Ground state of 5 logarithmic charges on the half-line x > −1 beside 2 fixed charges

5 classical unit charges move on the half-line x > −1, with the pair energy −ln|x − x′|. Each also has the energy U(x) = (1/2)x − 3 ln|x + 1| − 3 ln|x|, from a uniform field, a charge 3 fixed at −1 and a charge 3 fixed at 0. Find the lowest energy E₀, and how many charges lie on each side of 0.

Bounds, including the cost of any other n, are rounded outwards (lower ones down, upper ones up). Gaps come from the printed bounds.

With the order fixed, and the number n of charges left of 0, every term is convex, so the energy lies above its tangent plane and a stationary point is that sector's minimum. Following Stieltjes, let y = Π(x − x_i). The force on x_i from the other mobile charges is y″/(2y′), and must equal U′ = 1/2 − 3/(x + 1) − 3/x. So (x² + x)y″ + (−x² + 11x + 6)y′ vanishes at all 5 zeros of y, and is a multiple of y. The leading power fixes the factor as −5x + λ, with λ still free.

Moving −5xy to the left leaves a tridiagonal eigenvalue problem for λ:
1 ↦ 5x
x ↦ 4x² + 11x + 6
x² ↦ 3x³ + 24x² + 14x
x³ ↦ 2x⁴ + 39x³ + 24x²
x⁴ ↦ x⁵ + 56x⁴ + 36x³
x⁵ ↦ 75x⁵ + 50x⁴
The leading minors of λ minus this matrix, by the three-term recursion, are
λ
λ² − 11λ − 30
λ³ − 35λ² + 178λ + 720
λ⁴ − 74λ³ + 1471λ² − 5430λ − 25920
λ⁵ − 130λ⁴ + 5543λ³ − 85286λ² + 265344λ + 1399680
λ⁶ − 205λ⁵ + 15243λ⁴ − 497311λ³ + 6588244λ² − 18229620λ − 103680000

The last has 6 real roots. Each gives a y with a different n, as isolating its zeros in interval arithmetic shows, so every sector is covered. Σx and E use the unrounded zeros.
λ | Σx | zeros | n | E, at least
−2.636 | 77.636 | 5.613, 9.485, 14.174, 20.111, 28.254 | 0 | −62.899365
9.478 | 65.522 | −0.533, 7.776, 12.673, 18.704, 26.903 | 1 | −53.2461
23.522 | 51.478 | −0.661, −0.384, 10.521, 16.835, 25.167 | 2 | −38.7925
39.54 | 35.46 | −0.738, −0.519, −0.292, 14.147, 22.863 | 3 | −19.3227
57.547 | 17.453 | −0.791, −0.611, −0.418, −0.23, 19.503 | 4 | 5.4715
77.549 | −2.549 | −0.829, −0.678, −0.512, −0.344, −0.186 | 5 | 35.9979
Each sector attains its E, so −62.899365 ≤ E₀ ≤ −62.899364, with n = 0. Any other n costs at least 9.6 more. For n = 0, y ≈ x⁵ − 77.64x⁴ + 2251x³ − 30310x² + 188300x − 428700.

Cluster bounds, for comparison. Averaging over all subsets of m charges, E is 20/(m(m − 1)) times the mean energy of a subset in the weaker field tU, with t = (m − 1)/4. The same equation gives a subset's minimum. The last column is the gap per pair, relative to the unit coupling.
m | t | best positions | minimum | factor | lower bound | gap
2 | 1/4 | 7.53, 23.522 | −6.78058 | 10 | −67.806 | 49%
3 | 1/2 | 6.486, 14.166, 25.929 | −19.52754 | 10/3 | −65.092 | 22%
4 | 3/4 | 5.95, 11.063, 17.778, 27.316 | −38.24605 | 5/3 | −63.744 | 8.4%